19 free fermions in a floor plan of ten rectangles

· A · B ·
C D · E ·
F G H I J

The lettered columns are 3, 3, 1, 3 and 2 wide, and the rows, from the top, 1, 2 and 3 high. Spinless fermions fill the lowest 19 levels λₙ of the continuum −∇² in their union, which has hard walls. Bound each level and the total energy. Is Weyl's two-term formula a bound?

Bounds are rounded outwards (lower ones down, upper ones up). Gaps and percentages come from the printed numbers.

With area 60, the Li–Yau bound on the sum is 2π×19²/60 ≥ 37.80. Cutting the region into rectangles, and freeing each side that isn't entirely wall, lowers every level. A rectangle's levels are π² times the sum of (half-waves/length)² along x and y:

piece | size | hard on | levels/π²
AD | 3×3 | right, top | (1/6)² + (1/6)² = 1/18; (1/6)² + (1/2)² = 5/18; (1/2)² + (1/6)² = 5/18; too high: (1/2)² + (1/2)² = 1/2
BE | 3×3 | left, right, top | (1/3)² + (1/6)² = 5/36; (1/3)² + (1/2)² = 13/36; too high: (2/3)² + (1/6)² = 17/36
CF | 3×5 | left, bottom, top | (1/6)² + (1/5)² = 61/900; (1/6)² + (2/5)² = 169/900; (1/2)² + (1/5)² = 29/100; (1/6)² + (3/5)² = 349/900; too high: (1/2)² + (2/5)² = 41/100
GHIJ | 9×3 | right, bottom | (1/18)² + (1/6)² = 5/162; (1/6)² + (1/6)² = 1/18; (5/18)² + (1/6)² = 17/162; (7/18)² + (1/6)² = 29/162; (1/18)² + (1/2)² = 41/162; (1/6)² + (1/2)² = 5/18; (1/2)² + (1/6)² = 5/18; (5/18)² + (1/2)² = 53/162; (7/18)² + (1/2)² = 65/162; (11/18)² + (1/6)² = 65/162; too high: (1/2)² + (1/2)² = 1/2

Hard partitions raise every level:

piece | size | levels/π²
A | 3×1 | too high: (1/3)² + 1 = 10/9
BE | 3×3 | (1/3)² + (1/3)² = 2/9; (1/3)² + (2/3)² = 5/9; (2/3)² + (1/3)² = 5/9; too high: (2/3)² + (2/3)² = 8/9
CDFG | 6×5 | (1/6)² + (1/5)² = 61/900; (1/3)² + (1/5)² = 34/225; (1/6)² + (2/5)² = 169/900; (1/3)² + (2/5)² = 61/225; (1/2)² + (1/5)² = 29/100; (1/6)² + (3/5)² = 349/900; (1/2)² + (2/5)² = 41/100; (1/3)² + (3/5)² = 106/225; (2/3)² + (1/5)² = 109/225; (2/3)² + (2/5)² = 136/225; too high: (1/2)² + (3/5)² = 61/100
HIJ | 6×3 | (1/6)² + (1/3)² = 5/36; (1/3)² + (1/3)² = 2/9; (1/2)² + (1/3)² = 13/36; (1/6)² + (2/3)² = 17/36; (1/3)² + (2/3)² = 5/9; (2/3)² + (1/3)² = 5/9; too high: (1/2)² + (2/3)² = 25/36

Crouzeix–Raviart levels μₙ on triangles of diameter at most h give 1/λₙ ≤ 1/μₙ + (0.1893h)² (Liu). This proves λ₂₂ ≥ 6.11, which lets the Lehmann–Goerisch method turn 21 piecewise polynomial Ritz functions into lower bounds. Level by level, there are four lower bounds and two upper ones:

n | ≥ cut | ≥ enclosing 12×6 box | ≥ Liu | ≥ Lehmann | ≤ Ritz | ≤ partitioned
1 | 0.304 | 0.342 | 0.588 | 0.59142 | 0.59143 | 0.669
2 | 0.548 | 0.548 | 0.906 | 0.91599 | 0.91601 | 1.371
3 | 0.548 | 0.891 | 1.268 | 1.27718 | 1.27720 | 1.492
4 | 0.668 | 1.165 | 1.528 | 1.53908 | 1.53909 | 1.854
5 | 1.035 | 1.370 | 1.806 | 1.81668 | 1.81669 | 2.194
6 | 1.370 | 1.370 | 1.865 | 1.88108 | 1.88109 | 2.194
7 | 1.766 | 1.713 | 2.332 | 2.35038 | 2.35039 | 2.676
8 | 1.853 | 1.987 | 2.492 | 2.51437 | 2.51439 | 2.863
9 | 2.497 | 2.193 | 2.975 | 3.00710 | 3.00712 | 3.565
10 | 2.741 | 2.535 | 3.150 | 3.18815 | 3.18817 | 3.828
11 | 2.741 | 2.741 | 3.354 | 3.39784 | 3.39786 | 4.047
12 | 2.741 | 2.741 | 3.661 | 3.71051 | 3.71054 | 4.650
13 | 2.741 | 2.810 | 4.007 | 4.06382 | 4.06386 | 4.661
14 | 2.862 | 3.084 | 4.164 | 4.22696 | 4.22700 | 4.782
15 | 3.228 | 3.564 | 4.429 | 4.51297 | 4.51307 | 5.484
16 | 3.564 | 3.564 | 4.793 | 4.87121 | 4.87134 | 5.484
17 | 3.827 | 3.632 | 4.956 | 5.03413 | 5.03432 | 5.484
18 | 3.960 | 4.180 | 5.060 | 5.14169 | 5.14185 | 5.484
19 | 3.960 | 4.455 | 5.176 | 5.26590 | 5.26618 | 5.966

Below, bracketing sums the cut and partitioned columns, and the finer Liu row and the last row sum theirs. The other rows are separate runs. Rows with a polynomial degree use Lehmann–Goerisch and Ritz, on meshes that are plain or graded towards the re-entrant corners. Liu's totals are compared with the last upper bound.

method | size | total ≥ | total ≤ | gap/upper | time
bracketing | 4 and 4 pieces | 42.9 | 68.8 | 38% | –
Liu, h = 1.0 | 512 edges | 49.45 | – | 17% | 60 ms
Liu, h = 0.25 | 8528 edges | 58.51 | – | 1.3% | 1.2 s
degree 2 | 153 functions | no bound, as Ritz value 21 is 6.117 | 61.92 | – | 9 ms
degree 3 | 364 functions | 58.1 | 59.6 | 2.5% | 30 ms
degree 3, graded | 790 functions | 58.70 | 59.46 | 1.3% | 70 ms
degree 5, graded | 3476 functions | 59.3064 | 59.3076 | 0.0020% | 0.3 s

With perimeter 42, Weyl's (60λ − 42√λ)/(4π) = n − 1/2 gives 0.683, 1.02, 1.33, 1.63, 1.91, 2.19, 2.46, 2.73, 2.99, 3.25, 3.51, 3.77, 4.02, 4.27, 4.53, 4.78, 5.02, 5.27, 5.52. It is over 0.6% too high for n = 1, 2, 3, 4, 5, 6, 7, 8, 10, 11, 12, 14, 18 and 19 and over 0.6% too low for n = 13 and 16, so it bounds the levels from neither side. Its total is 60.9.